A four-state model of the quadrupole moment Θ_xx of allopurinol, bounded by hand

Allopurinol, C₅H₄N₄O, has the SMILES O=c1[nH]cnc2[nH]ncc12, whose order numbers its heavy atoms. It is held planar, with these (y, z) in Å: O1 (−2.17, −1.61), C2 (−1.06, −1.09), N3 (0.12, −1.90), C4 (1.40, −1.44), N5 (1.75, −0.19), C6 (0.67, 0.65), N7 (0.71, 2.00), N8 (−0.54, 2.56), C9 (−1.38, 1.54), C10 (−0.69, 0.30). Hydrogens lie on the outer bisectors, with N–H = 1.01 Å and C–H = 1.09 Å. Take the Coulomb Hamiltonian Ĥ of 10 of its 12 valence π electrons (60 electrons in all are frozen) in 8 orbitals: π₂² π₃² π₄² π₅² π₆² of Hartree–Fock (RHF) in 6-31G, and the lowest 3 of the 4 virtual π combinations closest to the STO-3G space. A is the quadrupole moment Θ_xx, ½Σq(3x² − r²) over all charges q, about the centre of nuclear charge (in ea₀²).

Keep only the RHF determinant Φ and the normalized parts π₆² → π₇² of ĤΦ, π₆ → π₉ of AΦ and π₆² → π₉² of ĤΦ. In that order, rounding defines a finite model. With rows separated by semicolons, the energy above Φ's, in 0.01 Eh, is
H = [0, 4, 0, 5; 4, 66, 5, 9; 0, 5, 43, 0; 5, 9, 0, 82],
and A = −0.317 + 0.1B, with
B = [0, 0, 35, 0; 0, 3, 0, 0; 35, 0, 10, 35; 0, 0, 35, 20].
Enclose ⟨B⟩ in the lowest eigenvector ψ of H, whose eigenvalue is E₀. Bounds are rounded outwards.

The bounds on s² and 2sΔ, and the second proof's energy U, are rounded up before they are used. Widths and the percentage come from the printed numbers.

Without its first row and column, H has Gershgorin discs that start at 66 − 5 − 9 = 52, 43 − 5 = 38 and 82 − 9 = 73. By interlacing, its second eigenvalue is at least β = 38. The discs of B give −60 ≤ B ≤ 80. A trial vector with mean energy U and variance σ² is within an angle of ψ whose sine s obeys s² ≤ σ²/(σ² + (β − U)²). If B has mean b and variance Δ² in it, splitting ψ along and across it gives b − 2sΔ − s²(b + 60) ≤ ⟨B⟩ ≤ b + 2sΔ + s²(80 − b).

Φ itself has U = b = 0, σ² = 4² + 5² = 41 and Δ² = 35² = 1225. So s² ≤ 41/(41 + 38²) ≈ 0.0277, 2sΔ ≤ 11.7, and ⟨B⟩ lies in [−14, 14].

First-order perturbation theory gives (1, −4/66, 0/43, −5/82), and 20 times that rounds to v = (20, −1, 0, −1). Then v·v = 402, Hv = (−9, 5, −5, 9) and Bv = (0, −3, 665, −20), so U = −194/402 ≈ −0.482587, σ² = 212/402 − U² ≈ 0.29447, b = 23/402 ≈ 0.057 and Δ² = 442634/402 − b² ≈ 1101. So s² ≤ 0.29447/(0.29447 + 38.483²) ≈ 0.000199, 2sΔ ≤ 0.937, and ⟨B⟩ lies in [−0.9, 1.1].

Correcting each entry but the first by its residual over H_ii − U gives (20, −1 − 4.5/66.5, 5/43.5, −1 − 8.5/82.5), and 5 times that rounds to v = (100, −5, 1, −6). Then v·v = 10062, Hv = (−50, 21, 18, −37) and Bv = (35, −15, 3300, −85), so U = −4865/10062 ≈ −0.483502, σ² = 4634/10062 − U² ≈ 0.22677, b = 7385/10062 ≈ 0.734 and Δ² = 10898675/10062 − b² ≈ 1083. So s² ≤ 0.22677/(0.22677 + 38.484²) ≈ 0.000154, 2sΔ ≤ 0.817, and ⟨B⟩ lies in [−0.1, 1.6].

A second proof needs no gap. If H + λB − L is positive, its mean in ψ gives λ⟨B⟩ ≥ L − E₀ ≥ L − U, with U = −0.4835 from the last v. Each L is just under the lowest eigenvalue of H + λB, found numerically, at the best of 12 round λ of each sign. For λ = 0.01 and L = −0.4848 that matrix is [0.4848, 4, 0.35, 5; 4, 66.5148, 5, 9; 0.35, 5, 43.5848, 0.35; 5, 9, 0.35, 82.6848]. Eliminating from the last row up, exactly but shown rounded, leaves [0.18245, 3.45576, 0.32884; 3.45576, 65.53518, 4.9619; 0.32884, 4.9619, 43.58332], then [0.17997, 3.41833; 3.41833, 64.97027], and finally 0.17997 − 3.41833²/64.97027 ≈ 0.0001. All pivots are positive, so ⟨B⟩ ≥ (−0.4848 + 0.4835)/0.01 = −0.13.

For λ = −0.01 and L = −0.4942 that matrix is [0.4942, 4, −0.35, 5; 4, 66.4642, 5, 9; −0.35, 5, 43.3942, −0.35; 5, 9, −0.35, 82.2942]. Eliminating from the last row up, exactly but shown rounded, leaves [0.19041, 3.45318, −0.32873; 3.45318, 65.47993, 5.03828; −0.32873, 5.03828, 43.39271], then [0.18792, 3.49135; 3.49135, 64.89494], and finally 0.18792 − 3.49135²/64.89494 ≈ 9×10⁻⁵. All pivots are positive, so ⟨B⟩ ≤ (−0.4942 + 0.4835)/(−0.01) = 1.07.

The second proof's interval is about as wide as the overlap of the first's intervals. Together they put ⟨B⟩ in [−0.1, 1.07], and this model's ⟨A⟩ in [−0.327, −0.21] ea₀². Diagonalization (uncertified) gives E₀ = −0.4869, a second eigenvalue of 41.9 against β = 38, and ⟨B⟩ = 0.471, of whose size the width is 248%. With all ¹A′ states of these orbitals, ⟨A⟩ would be −0.55; the bounds cover neither the truncation nor the rounding.